Ising model on the body-centred tetragonal lattice: how to share the energy among clusters

The infinite body-centred tetragonal lattice consists of the integer points (x, y, z) with all three coordinates even or all odd, with metric R² = x² + y² + 3z². Each site has a spin σ = ±1, and H = Σ J σᵢσⱼ − Σ h σᵢ, counting each pair once, with couplings labelled by symmetry class.

class | R² | example | pairs per site
1 | 4 | (0,0,0) to (2,0,0) | 2
2 | 5 | (0,0,0) to (1,1,1) | 4
3 | 8 | (0,0,0) to (2,2,0) | 2

Bound the ground-state energy per site, E₀, for (J₁, J₂, J₃, h) = (5, 2, 1, 28), (8, 5, 1, 16) and (6, 4, 2, 19).

With spatial averages M = ⟨σ⟩ and C = ⟨σᵢσⱼ⟩, the energy per site is E = 2J₁C₁ + 4J₂C₂ + 2J₃C₃ − hM. If a cluster's energy ε averages to E over its symmetry images, then E₀ ≥ min ε. Equal shares divide each coefficient by the number of such terms in the cluster. Optimized shares, from a linear program, move weight between terms that are congruent under the lattice's symmetries. Consistent marginals also allow differences of congruent products that are not in H, which average to zero too. Every bound is checked exactly on all states. The clusters need not be nested, and a site's letter also stands for its value.

sites | cluster | terms in M, C₁, C₂, C₃ | states up to symmetry
6 | a (1,1,−1), b (0,0,0), c (2,0,0), d (0,2,0), e (2,2,0), f (1,1,1) | 6, 4, 8, 2 | 18
9 | a (0,−2,0), b (−2,0,0), c (0,0,0), d (2,0,0), e (0,2,0), f (−1,−1,1), g (1,−1,1), k (−1,1,1), l (1,1,1) | 9, 8, 12, 6 | 102
10 | a (0,−2,0), b (−2,0,0), c (0,0,0), d (2,0,0), e (0,2,0), f (−1,−1,1), g (1,−1,1), k (−1,1,1), l (1,1,1), m (0,0,2) | 10, 8, 16, 6 | 204
13 | a (0,0,0), b (2,0,0), c (0,2,0), d (2,2,0), e (1,−1,1), f (−1,1,1), g (1,1,1), k (3,1,1), l (1,3,1), m (0,0,2), o (2,0,2), p (0,2,2), r (2,2,2) | 13, 12, 24, 8 | 708

The 6-site cluster can be checked by hand. The table below lists its states up to symmetry, with their sums of the terms in M, C₁, C₂, C₃, and their energies.
For (5, 2, 1, 28), equal shares for (M, C₁, C₂, C₃) are (−14/3, 5/2, 1, 1), which gives ε₁ ≥ −52/3. Adding 2(a + f) − (b + c + d + e), which averages to 0, gives ε₁′ ≥ −40/3.
For (8, 5, 1, 16), equal shares are (−8/3, 4, 5/2, 1), which gives ε₂ ≥ −58/3. Adding (28/15)(a + f) − (14/15)(b + c + d + e), which averages to 0, gives ε₂′ ≥ −78/5.
For (6, 4, 2, 19), equal shares are (−19/6, 3, 2, 2), which gives ε₃ ≥ −43/3. Adding (19/15)(a + f) − (19/30)(b + c + d + e), which averages to 0, gives ε₃′ ≥ −59/5.

abcdef | sums of its terms | 6ε₁ | 3ε₁′ | 6ε₂ | 5ε₂′ | 6ε₃ | 5ε₃′
++++++ | 6, 4, 8, 2 | −48 | −24 | 132 | 110 | 78 | 65
+++++− | 4, 4, 0, 2 | −40 | −32 | 44 | 18 | 20 | 4
++++−+ | 4, 0, 4, 0 | −88 | −38 | −4 | 6 | −28 | −17
++++−− | 2, 0, 0, 0 | −56 | −34 | −32 | −36 | −38 | −38
+++−−+ | 2, 0, 0, −2 | −68 | −22 | −44 | −18 | −62 | −39
+++−−− | 0, 0, 0, −2 | −12 | −6 | −12 | −10 | −24 | −20
++−−++ | 2, −4, 0, 2 | −104 | −40 | −116 | −78 | −86 | −59
++−−+− | 0, −4, 0, 2 | −48 | −24 | −84 | −70 | −48 | −40
++−−−+ | 0, 0, −4, 0 | −24 | 6 | −60 | −22 | −48 | −21
++−−−− | −2, 0, 0, 0 | 56 | 34 | 32 | 36 | 38 | 38
+−−−−+ | −2, 4, −8, 2 | 80 | 64 | 20 | 54 | 38 | 57
+−−−−− | −4, 4, 0, 2 | 184 | 104 | 172 | 162 | 172 | 156
−++++− | 2, 4, −8, 2 | −32 | −40 | −44 | −74 | −38 | −57
−+++−− | 0, 0, −4, 0 | −24 | −30 | −60 | −78 | −48 | −59
−++−−− | −2, 0, 0, −2 | 44 | 10 | 20 | −2 | 14 | −1
−+−−+− | −2, −4, 0, 2 | 8 | −8 | −52 | −62 | −10 | −21
−+−−−− | −4, 0, 4, 0 | 136 | 62 | 124 | 94 | 124 | 97
−−−−−− | −6, 4, 8, 2 | 288 | 144 | 324 | 270 | 306 | 255

For (5, 2, 1, 28), take σ = −1 only where 3x − y ≡ 0 mod 8 (4-site cell). Its moments (M, C₁, C₂, C₃) are (1/2, 0, 0, 1/2), so E₀ ≤ −13. The table gives a lowest state of each cluster under equal shares, and its lower bounds. Gaps, in brackets, are relative to the ordering energy (a uniformly random configuration’s energy minus this one’s), 13. Consistent marginals gain nothing over optimized shares on these clusters.

sites | lowest state | equal | optimized
6 | ++−−++ | −52/3 (33%) | −40/3 (2.6%)
9 | ++−+++++− | −161/9 (38%) | −13
10 | ++−+++−−++ | −96/5 (48%) | −13
13 | +++−++−+++++− | −209/13 (24%) | −13

So E₀ = −13. On 6 sites equal shares pick ++−−++, which, averaged over the cluster's symmetries, gives ⟨b⟩ = 0 but ⟨a⟩ = 1, although these are congruent.

For (8, 5, 1, 16), take σ = −1 only where x − y ≡ 0 mod 4 (2-site cell). Its moments are (0, −1, 0, 1), so E₀ ≤ −14. Gaps, in brackets, are relative to the ordering energy, 14. Consistent marginals gain nothing over optimized shares on these clusters.

sites | lowest state | equal | optimized
6 | ++−−++ | −58/3 (38%) | −78/5 (11%)
9 | ++−+++−−+ | −58/3 (38%) | −14
10 | ++−+++−−++ | −102/5 (46%) | −14
13 | +−−+++−+++−−+ | −230/13 (26%) | −14

So E₀ = −14.

For (6, 4, 2, 19), take σ = −1 only where 2x + y ≡ 0, 1 mod 5 (5-site cell). Its moments are (1/5, −1/5, −1/5, −1/5), so E₀ ≤ −51/5. Gaps, in brackets, are relative to the ordering energy, 51/5. Consistent marginals gain nothing over optimized shares on these clusters.

sites | lowest state | equal | optimized
6 | ++−−++ | −43/3 (41%) | −59/5 (16%)
9 | ++−+++−−+ | −43/3 (41%) | −51/5
10 | ++−+++−−++ | −78/5 (53%) | −51/5
13 | +++−−−−+++++− | −161/13 (21%) | −51/5

So E₀ = −51/5.

The linear programs for the two largest clusters took 0.07 s on 10 sites and 0.3 s on 13 sites.